Josephson array at offset charge 1/5 on the square–octagon lattice: moment bootstrap

On the infinite square–octagon lattice (the 4.8.8 tiling, whose squares are joined by link bonds), each site has a phase θ and an integer charge n = −i∂/∂θ. A site has 2 square bonds and 1 link bond. With ν = n − 1/5 and θ_ij = θ_i − θ_j,
H = ½ Σ ν_i² − ½ Σ_square cos θ_ij − ¼ Σ_link cos θ_ij.
Bound the ground-state energy per site, e.

Bounds and proved ranges are rounded outwards (lower ends down, upper ends up). Gaps come from the rounded bounds.

A first lower bound is an uncertainty relation. Let C + iS = ½ Σ_square exp i(θ − θ_j) + ¼ exp i(θ − θ_link) around a site, so that C² + S² ≤ 25/16. For A = ν − i(1/2)S, A†A ≥ 0 reads ν² ≥ ½C − ¼S². A site's energy is at least ½ν² − ½C ≥ (1/8)C² − ¼C − 25/128, so e ≥ −41/128. Using instead ν² ≥ 0.04 and C ≤ 5/4 gives −0.605.

Trial states give the upper bounds −0.1355 from a mean-field product with ⟨n⟩ = 0.19 and |⟨exp iθ⟩| = 0.73; −0.1602 from a product of clusters of 4 sites.

The bootstrap works with the moments of a large periodic lattice's ground state, which stays a ground state when averaged over the space group, complex conjugation and the global phase. Let 1 be a neighbour of site 0 across a square bond and 2 be a neighbour across a link bond, with a prime for another such neighbour, and average over the choices. Products are Weyl-ordered. Then
e = ½⟨ν²⟩ − ½⟨cos(θ₀ − θ₁)⟩ − (1/8)⟨cos(θ₀ − θ₂)⟩.
Minimizing this under constraints that the ground state obeys gives a lower bound. For any operators O, the matrix ⟨O†O′⟩ is positive (positivity), and ⟨[H, O]⟩ = 0 (stationarity). As no O can lower the energy, the matrix G(O, O′) = ½⟨O†[H, O′] + O′†[H, O]⟩ is positive too (stability). For example,
⟨[H, ν₀ exp i(θ₀ − θ₁)]⟩ = −1/4 − ¼⟨cos(θ₁ − θ₁′)⟩ − (1/8)⟨cos(θ₁ − θ₂)⟩ − ⟨ν₀ν₁ cos(θ₀ − θ₁)⟩ + ⟨ν₀² cos(θ₀ − θ₁)⟩ + ¼⟨cos(2θ₀ − 2θ₁)⟩ + ¼⟨cos(2θ₀ − θ₁ − θ₁′)⟩ + (1/8)⟨cos(2θ₀ − θ₁ − θ₂)⟩ = 0
⟨[H, ν₀ exp i(θ₀ − θ₂)]⟩ = −1/8 − ½⟨cos(θ₁ − θ₂)⟩ − ⟨ν₀ν₂ cos(θ₀ − θ₂)⟩ + ⟨ν₀² cos(θ₀ − θ₂)⟩ + (1/8)⟨cos(2θ₀ − 2θ₂)⟩ + ½⟨cos(2θ₀ − θ₁ − θ₂)⟩ = 0
G(exp(iθ), exp(iθ)) = 1/2 + ⟨ν⟩
G(exp(−iθ), exp(−iθ)) = 1/2 − ⟨ν⟩
G(exp i(θ₀ − θ₁), exp i(θ₀ − θ₁)) = 1

The first rung is positivity for the operators 1, ν₀, and ν_j and exp ±iθ_0j for the 3 neighbours j of site 0. Later rungs add stationarity and stability, which grow with the moments in use, and these groups of operators (not counting any that the first rung has):
phases (28 operators): exp iθ within four steps
far (43 operators): ν and exp iθ_ij on bonds with an end within two steps
two-step (16 operators): exp iθ_ik for two-step paths ijk that contain site 0
doubles (24 operators): exp 2iθ_ij on bonds at site 0, and exp ±i(θ_ji + θ_jk) for paths ijk that contain site 0
kicks (40 operators): exp iθ_i times 1, ν_i, ν_j or exp iθ_ij, and adjoints, on the same bonds
currents (12 operators): ν_i exp ±iθ_ij there
integers: ⟨O†N(N − 1)O′⟩ is positive for phase factors O, as N = n₀ or n₀ + n_j is a whole number
Each dual certificate is checked in interval arithmetic. Its residual is controlled by a priori bounds from ⟨ν²⟩ ≤ 1.3, which holds because e is at most the energy of n = 0.

Each row keeps the earlier constraints. Where there was a choice, the first column shows the gap that each candidate would leave, and the best was taken. Gaps to −0.1602 are relative to the best trial state's gain over the state n = 0, which is 0.02 + 0.1602 = 0.1802.
gap if added | added | moments | largest matrix | e ≥ | gap | seconds (other candidates excluded)
– | first rung | 19 | 11 | −0.2711 | 62% | 0.02
phases 62%, far 52%, two-step 48%, doubles 37%, kicks 33%, currents 33%, integers 62%, stationarity 62%, stability 62% | kicks | 67 | 20 | −0.2196 | 33% | 0.03
phases 33%, far 27%, two-step 30%, doubles 33%, currents 33%, integers 32%, stationarity 32%, stability 33% | far | 177 | 54 | −0.2095 | 27% | 0.08
phases 27%, two-step 26%, doubles 27%, currents 24%, integers 27%, stationarity 26%, stability 27% | currents | 272 | 66 | −0.2033 | 24% | 0.2
phases 24%, two-step 22%, doubles 19%, integers 22%, stationarity 20%, stability 24% | doubles | 516 | 90 | −0.1941 | 19% | 0.4
phases 19%, two-step 17%, integers 18%, stationarity 18%, stability 19% | two-step | 698 | 106 | −0.1911 | 17% | 0.7
phases 17%, integers 17%, stationarity 17%, stability 17% | integers | 795 | 106 | −0.1901 | 17% | 0.8
phases 17%, stationarity 16%, stability 17% | stationarity | 795 | 106 | −0.1890 | 16% | 0.8
phases 16%, stability 16% | phases | 893 | 106 | −0.1890 | 16% | 0.8
– | stability | 1074 | 106 | −0.1890 | 16% | 1
The last rung has 106 stationarity equations. Its gap is 22% without currents, 20% without far, 17% without two-step, 17% without doubles, 17% without integers, 17% without stationarity and still 16% without any one of phases, stability or kicks.

Some optimal moments of the first and last rungs follow. They are uncertified, and quantities at an optimum use their unrounded values. Extremizing a moment on the last rung, with the energy held below the best trial state's, proves a range for it. A dash marks a first-rung moment that isn't in e.
moment | first rung | last rung | proved range
⟨ν⟩ | – | −0.03 | −0.19 to 0.20
⟨ν²⟩ | 0.24 | 0.34 | 0.25 to 0.47
⟨cos(θ₀ − θ₁)⟩ | 0.63 | 0.59 | 0.46 to 0.65
⟨cos(θ₀ − θ₂)⟩ | 0.61 | 0.51 | 0.19 to 0.62
⟨ν₀ν₁⟩ | – | −0.10 | −0.20 to −0.02
⟨cos(2θ₀ − 2θ₁)⟩ | – | 0.12 | 0.04 to 0.18
The mean charge ⟨n⟩ = ⟨ν⟩ + 1/5 is strictly between 0 and 1, which excludes a Mott insulator of integer filling. In all, −0.1890 ≤ e ≤ −0.1602. Fitted to the last rung's moments, the operator A ≈ ν₀ + 0.03 − 0.45i Σ_square sin θ_0j − 0.3i Σ_link sin θ_0j + 0.058i Σ_square sin 2θ_0j + 0.041i Σ_link sin 2θ_0j has ⟨A†A⟩ = 0.012 before rounding, against 0.34 for its first term alone, so its square is a nearly tight constraint.

With kicks, far, currents, doubles and two-step added, at other Josephson couplings:
factor | e ≥ | trial state's e | ⟨ν⟩
1/4 | −0.010 | 0.012 | −0.21 to 0.21
1/2 | −0.047 | −0.014 | −0.26 to 0.26
2 | −0.591 | −0.562 | −0.24 to 0.24
4 | −1.530 | −1.497 | −0.26 to 0.26